Two qubits with YY coupling, and one mode with transverse coupling

With Pauli matrices X, Y, Z and an untruncated oscillator a, in units of a's quantum,
H = 1.5(Z₁ + Z₂) + 0.5Y₁Y₂ + a†a + 0.6X₂(a + a†).
Bound the ground energy E from below, by sums of squares and by constraints on the ground state's moments.

Bounds are rounded outwards (lower ones down, upper ones up). Gaps and percentages come from the printed numbers, unless stated otherwise.

H is real and commutes with Z₁Z₂(−1)^(a†a). A Ritz state with up to 6 quanta gives E ≤ −3.13663814, which is S ≈ 0.0953 below the uncoupled level at −3.04138. Dropping the square A†A with A = 0.6X₂ + a leaves −0.36 + 1.5(Z₁ + Z₂) + 0.5Y₁Y₂, so E ≥ −3.4014, a gap of 2.8 S.

Any other squares A†A may be dropped too, if what remains acts on the qubits alone. Letting A combine a, a† and qubit operators of the same symmetry gives −3.1407, closing 98% of that gap. Further terms in A, the best pair first, with the runners-up in brackets:
Z₁Z₂a and Z₁Z₂a†: −3.13688, 99.9% closed (in their place, the pair with Z₂a would reach about −3.13689 and that with X₁X₂a −3.13987).

Pruned and rounded, such a certificate is H = R + Σ Qᵢⱼvᵢ†vⱼ, with Q positive semidefinite and given by its lower triangle:
v = (X₂, iY₂, iZ₁Y₂, a, a†),
Q = [0.793; −0.204, 0.055; 0.516, −0.138, 0.349; 0.385, −0.061, 0.154, 0.926; 0.215, −0.061, 0.154, 0, 0.074].
Expanding reproduces H's terms with oscillators, here up to adjoints:
X₂a: 0.385 + 0.215 = 0.6
a†a: 0.926 + 0.074 = 1
iY₂a: 0.061 − 0.061 = 0
iZ₁Y₂a: −0.154 + 0.154 = 0
What remains is R = −1.271 + 1.776Z₁ + 1.092Z₂ + 0.5Y₁Y₂ + 1.032Z₁Z₂, whose lowest eigenvalue gives E ≥ −3.151. This short version closes 95% of the first gap.

Allowing every A that is linear in the oscillator is the same as minimizing ⟨H⟩ over moments of degree 2 with all ⟨A†A⟩ ≥ 0, and gives −3.13685. An eigenstate also has ⟨[H, O]⟩ = 0, which that optimum violates. Of the most violated cases, these four gain most, with shares from unrounded bounds:
[H, X₁X₂a²] = −1.2X₁a − 2X₁X₂a² + 3i(X₁Y₂a² + Y₁X₂a²) has the mean −0.024. Imposed alone, it closes 42% of what is left.
[H, iY₁X₂a²] = −1.2iY₁a + Z₂a² + 3(X₁X₂a² − Y₁Y₂a²) − 2iY₁X₂a² has the mean 0.020. Imposed alone, it closes 37% of what is left.
[H, iY₁X₂a†a] = 0.6i(Y₁a − Y₁a†) + Z₂a†a + 3(X₁X₂a†a − Y₁Y₂a†a) has the mean 0.0047. Imposed alone, it closes 31% of what is left.
[H, X₁Z₂a] = −0.6iX₁Y₂ − X₁Z₂a + 3iY₁Z₂a − 1.2i(X₁Y₂a² + X₁Y₂a†a) has the mean 0.0039. Imposed alone, it closes 2.0% of what is left.
A ground state has ⟨O†[H, O]⟩ ≥ 0 as well, since O cannot lower its energy. One case limits the fourth moment:
O = a²: ⟨1.2X₂a†²a + 2a†²a²⟩ ≤ 0.

In the table O runs over the products whose commutator fits the degree, and ⟨Oᵢ†[H, Oⱼ]⟩ is a positive matrix.
constraints | moments | lower bound | gap/S | time
degree 2: squares | 27 | −3.13685 | 0.0022 | 8 ms
and [H, O] | 27 | −3.136671 | 3.4e-4 | 10 ms
and O†[H, O] | 27 | −3.13663816* | 2.1e-7 | 30 ms
degree 4: squares alone | 65 | −3.13685 | 0.0022 | 20 ms
and O†[H, O] for O = a² | 65 | −3.13663865 | 5.4e-6 | 20 ms
and [H, O] | 65 | −3.13663823 | 9.4e-7 | 20 ms
and O†[H, O] | 65 | −3.13663815 | 1.0e-7 | 60 ms
*Proved, but the solver was too inaccurate to tell whether these constraints give more.
Squares of degree 4 alone gain nothing, as their quartic terms cannot cancel. The solver's residuals are bounded with the ground state's ‖aᵏψ‖ ≤ 0.6ᵏ, which follows from taking those powers for O. Maximizing ⟨H⟩ under the last row's constraints gives E ≤ −3.1366381 with no trial state.

With ⟨H⟩ held below the Ritz bound, the sixth row encloses these moments of the equal mixture of ground states:
moment | first row's optimum (uncertified) | proved
⟨Z₁⟩ | −0.987 | [−0.9873, −0.9872]
⟨Z₂⟩ | −0.937 | [−0.9375, −0.9374]
⟨Y₁Y₂⟩ | −0.158 | [−0.1585, −0.1584]
⟨X₂a⟩ | −0.172 | [−0.1712, −0.1711]
⟨a²⟩ | 0.103 | [0.1026, 0.1027]
⟨a†a⟩ | 0.036 | [0.0350, 0.0351]